Onsager's lower bound for Yb²⁶⁺

Yb²⁶⁺ (ruthenium-like ytterbium) has 44 electrons and a fixed nucleus, with H = Σᵢ(−½∇ᵢ² − 70/rᵢ) + W (continuum, nonrelativistic, atomic units), where W sums 1/rᵢⱼ over 946 pairs. Bound its lowest energy E by replacing W with a one-electron potential.

Bounds are rounded outwards (lower ones down, upper ones up). Gaps and percentages come from the printed numbers.

The Hartree–Fock determinant [Kr] 4d⁸ ³F gives E ≤ −13085. Its repulsion, 3495, is a spherical Hartree energy of 3739 less X = 244 for exchange and self-interaction. Dropping W leaves hydrogenic shells with 2, 8, 18 and 16 electrons, so E ≥ −70²(2/2 + 8/8 + 18/18 + 16/32) = −17150.

Smear each electron into a unit cloud ∝ exp(−|x − xᵢ|²/s²). By Newton's theorem two clouds repel by at most 1/rᵢⱼ, and the 44 clouds minus any screening charge σ have positive Coulomb energy, a square that we drop. If σ is a sum of Gaussians with charges q and radii a,

W ≥ Σᵢu(rᵢ) − D,  u(r) = Σq erf(r/√(a² + s²))/r − 1/(√(2π)s),  D = ΣΣqq′/√(π(a² + a′²)).

The electrons are now independent, so E is at least the sum of the 44 lowest levels of −½∇² − 70/r + u, less D. One Gaussian, with q = 37.5, a = 0.17 and s = 0.053, makes u = 37.5 erf(r/√0.031709)/r − 1/(0.053√(2π)) and D = 37.5²/(0.17√(2π)) ≤ 3300.08. Sturm counts bound the levels from below, per electron: 1s² −2221.42, 2s² −401.84, 2p⁶ −396.62, 3s² −116.67, 3p⁶ −110.51, 3d¹⁰ −96.26, 4s² −57.50, 4p⁶ −54.84, 4d⁸ −49.33, so E ≥ −10323.92 − 3300.08 ≥ −13624.

Mean radii run from 0.022 to 0.49, so let each electron take, at each r, the allowed s that makes u largest. Each row refits the parameters (the first four rows start from the later ones), and its gap is measured from −13085.

Gaussians in σ | total charge | allowed widths | E ≥ | gap | gap/X | seconds
1 | 37.5 | 0.053 | −13624 | 539 | 2.21 | 0.3
4 | 43.9 | 0.046 | −13498 | 413 | 1.69 | 0.3
4 | 43.9 | 0.029, 0.084 | −13380 | 295 | 1.21 | 0.5
4 | 44.2 | 0.024, 0.054, 0.13 | −13347 | 262 | 1.07 | 0.5
1 | 35.6 | all | −13513 | 428 | 1.75 | 0.2
2 | 42.1 | all | −13337 | 252 | 1.03 | 0.3
3 | 43.8 | all | −13317 | 232 | 0.951 | 0.8
4 | 44 | all | −13315 | 230 | 0.943 | 1

Of the first row's gap, more Gaussians alone remove 23%, free widths alone 21%, and both 57%.

With the single width 0.046, (q, a) = (1, 0.047), (5.5, 0.066), (16.6, 0.15), (20.8, 0.4) gives D ≤ 3468.81 and, per electron, the lower bounds 1s² −2190.77, 2s² −390.49, 2p⁶ −380.93, 3s² −116.01, 3p⁶ −109.84, 3d¹⁰ −96.03, 4s² −50.69, 4p⁶ −47.97, 4d⁸ −42.52, so E ≥ −10028.82 − 3468.81 ≥ −13498.

The last row's (q, a) = (1.7, 0.021), (5.5, 0.059), (16.3, 0.15), (20.5, 0.41) gives D ≤ 3644.06 (the unrounded sum of self-energies near 54.9, 205, 707, 409 and cross terms near 168, 206, 95.8, 628, 307, 864). At a few radii, with one term for each Gaussian and the smeared electron's self-energy last, adding the terms as rounded:

r | best s | u(r) | screened charge 70 − ru
0.01 | 0.014 | 72 + 101 + 122 + 56 − 28 = 323 | 66.8
0.02 | 0.017 | 60 + 98 + 121 + 56 − 23 = 312 | 63.8
0.05 | 0.026 | 32.8 + 80.0 + 116.6 + 56.0 − 15.3 = 270.1 | 56.5
0.1 | 0.040 | 17.0 + 52.4 + 103.9 + 55.1 − 10.0 = 218.4 | 48.2
0.2 | 0.068 | 8.5 + 27.5 + 74.5 + 51.6 − 5.9 = 156.2 | 38.8
0.5 | 0.17 | 3.40 + 11.00 + 32.54 + 36.44 − 2.35 = 81.03 | 29.5
1 | 0.39 | 1.70 + 5.50 + 16.29 + 20.24 − 1.02 = 42.71 | 27.3

Its lowest levels, beside those of the bare nucleus:

subshell | electrons | −70²/2n² | level ≥ | running sum
1s | 2 | −2450 | −2141.50 | −4283.00
2s | 2 | −613 | −379.46 | −5041.92
2p | 6 | −613 | −365.62 | −7235.64
3s | 2 | −272 | −112.13 | −7459.90
3p | 6 | −272 | −105.61 | −8093.56
3d | 10 | −272 | −93.15 | −9025.06
4s | 2 | −153 | −45.40 | −9115.86
4p | 6 | −153 | −42.59 | −9371.40
4d | 8 | −153 | −37.44 | −9670.92

So E ≥ −9670.92 − 3644.06 ≥ −13315, and the gap of 230 is 1.8% of the upper bound's size and 6.6% of the repulsion. Deleting each Gaussian in turn, without refitting, costs 53, 243, 831 and 431.

Evaluating each step in the determinant splits the gap (uncertified):

source | first row | last row
smearing | 237.5 | 100.8
square: clouds about their spherical mean | 174.2 | 126.3
square: that mean minus σ | 112.7 | 0.4
the rest: orbital relaxation, mesh and rounding | 14.6 | 2.5

The hole energy, u minus the potential of σ, stands in for exchange. Per electron:

orbital | ⟨r⟩ | s there | exchange | hole energy | ratio
1s | 0.022 | 0.017 | −24.5 | −37.2 | 1.5
2s | 0.092 | 0.038 | −9.97 | −17.4 | 1.7
2p | 0.078 | 0.034 | −9.89 | −19.3 | 2.0
3s | 0.23 | 0.077 | −4.81 | −8.73 | 1.8
3p | 0.22 | 0.074 | −4.67 | −9.19 | 2.0
3d | 0.20 | 0.068 | −4.47 | −9.72 | 2.2
4s | 0.49 | 0.16 | −2.34 | −4.40 | 1.9
4p | 0.49 | 0.16 | −2.16 | −4.45 | 2.1
4d | 0.49 | 0.16 | −1.91 | −4.41 | 2.3

Summed over the determinant's electrons, hole energies overshoot exchange by 25, 71, 87 and 38 in shells n = 1, 2, 3 and 4. The gap is 6.4 times the 4d orbital's binding energy, 36.1, far too coarse for ionization energies.